27 particles with the Yukawa repulsion exp(−2r)/r in a periodic 2D cell

27 identical classical particles lie in a periodic cell of area 27, which is a rhombus with cos γ = 1/4. They and their images interact by v(r) = exp(−2r)/r. Enclose e₀, the least value of the energy per particle e.

Bounds, including those on the frustration, are rounded outwards (lower ones down, upper ones up). Gaps come from the printed bounds.

The edges are 5.281, 5.281, and the wave exp(2πik·x) with indices (n₁ n₂) has k² = q/52.285, where q = 2n₁² + 2n₂² − n₁n₂. Take Ewald's split v = s + w with s = ∫ exp(−τr²) exp(−1/τ) dτ/√(πτ) over τ > π, and let a hat denote the Fourier transform. Then e = b + ½ Σ s(r) + ½ Σ m ŵ(k). The first sum is over a particle's partners and images, averaged over particles, and the second over k ≠ 0, with m = |Σ exp(2πik·x)|²/729. The constant is b = [ŵ(0) − w(0)]/2 = 0.36505. Both sums are nonnegative, so e₀ ≥ 0.3650.

A Bravais lattice fits if its reciprocal basis has integer indices with determinant ±27. The best found are:
basis | q | first three r (partners) | ½ Σ s | ½ Σ m ŵ | e, at most
(5 3) (4 −3) | 53, 62 | 1.007 (2), 1.089 (2), 1.14 (2) | 0.01627 | 0.01416 | 0.39548
(1 5) (5 −2) | 47, 68 | 0.948 (2), 1.14 (2), 1.173 (2) | 0.019329 | 0.016615 | 0.40100
(2 5) (5 −1) | 48, 57 | 0.958 (2), 1.044 (2), 1.397 (2) | 0.02020 | 0.01735 | 0.40261
(3 −3) (3 6) | 45, 72 | 0.928 (2), 1.173 (4), 1.76 (4) | 0.02110 | 0.01803 | 0.40418
None of 304 numerical descents beats the first.

Following Delsarte and Yudin, move a function g(x) = Σ g_k cos(2πk·x)/27 from the first sum to the second. Both stay nonnegative if g lies below s summed over images and g_k ≥ −ŵ(k), and the bound rises by [g₀ − g(0)]/2. Linear programs find g, and Taylor bounds on boxes prove the inequality. Gaps are relative to the 0.0304 between b and the upper bound. Unused waves have g_k = 0, so their ½ Σ m ŵ is dropped, which is listed for the best trial on the same scale. The relaxed (dual) optimum can give an unused wave an impossible m ≤ −0.002, and the first with k² < 5.5 is named.
q up to | waves | lower bound | gap | dropped | violated | seconds
17 | 26 | 0.3671 | 93% | 47% | m(3 0) = −0.73 | 0.2
32 | 58 | 0.3775 | 59% | 47% | m(4 −1) = −0.31 | 0.4
57 | 94 | 0.3832 | 40% | 21% | m(6 3) = −0.069 | 0.7
113 | 184 | 0.39395 | 5.0% | under 0.1% | m(7 −2) = −0.14 | 0.8
173 | 284 | 0.39447 | 3.3% | under 0.1% | m(8 −4) = −0.020 | 3.3
263 | 424 | 0.39450 | 3.2% | under 0.1% | m(10 −4) = −0.078 | 2.8
So 0.39450 ≤ e₀ ≤ 0.39548.

Some waves of the best certificate, with m averaged over those related by symmetry (uncertified; 0 means zero within the solvers' tolerance):
indices | number | q | k | ŵ | ŵ + g_k | m, relaxed | m, trial
(1 0) | 4 | 2 | 0.196 | 0.934 | 0.970 | 0 | 0
(1 1) | 2 | 3 | 0.240 | 0.798 | 0.830 | 0 | 0
(1 −1) | 2 | 5 | 0.309 | 0.599 | 0.622 | 0 | 0
(4 −1) | 4 | 38 | 0.853 | 0.0248 | 0.0111 | 0 | 0
(3 −3) | 2 | 45 | 0.928 | 0.0142 | 0.0024 | 0 | 0
(5 1) | 4 | 47 | 0.948 | 0.0122 | 0.0011 | 0 | 0
(4 −2) | 4 | 48 | 0.958 | 0.0113 | 0.0011 | 0 | 0
(4 4) | 2 | 48 | 0.958 | 0.0113 | 0.0012 | 0 | 0
(5 2) | 4 | 48 | 0.958 | 0.0113 | 0.00070 | 0 | 0
(5 0) | 4 | 50 | 0.978 | 0.00967 | 0 | 0.068 | 0
(5 3) | 4 | 53 | 1.007 | 0.00769 | 0 | 0.19 | 0.50
(5 −1) | 4 | 57 | 1.044 | 0.00570 | 0 | 0.30 | 0
(4 −3) | 4 | 62 | 1.089 | 0.00393 | 0 | 0.21 | 0.50
(5 4) | 4 | 62 | 1.089 | 0.00393 | 0 | 0.27 | 0
(5 −2) | 4 | 68 | 1.140 | 0.00253 | 0 | 0.092 | 0
(6 1) | 4 | 68 | 1.140 | 0.00253 | 0 | 0.26 | 0.50
(6 2) | 4 | 68 | 1.140 | 0.00253 | 0 | 0.046 | 0
(6 0) | 4 | 72 | 1.173 | 0.00190 | 0 | 0.050 | 0
(6 3) | 4 | 72 | 1.173 | 0.00190 | 0 | 0.039 | 0
(5 5) | 2 | 75 | 1.198 | 0.00153 | 6.9×10⁻⁵ | 0 | 0
Over all waves, and from unrounded values, the trial's ½ Σ (ŵ + g_k) m is under 1% of the gap, and its pairs' s − g is the rest.

The infinite triangular crystal has e = 0.393543. This cell provably frustrates it, by between 0.00095 and 0.0020 per particle.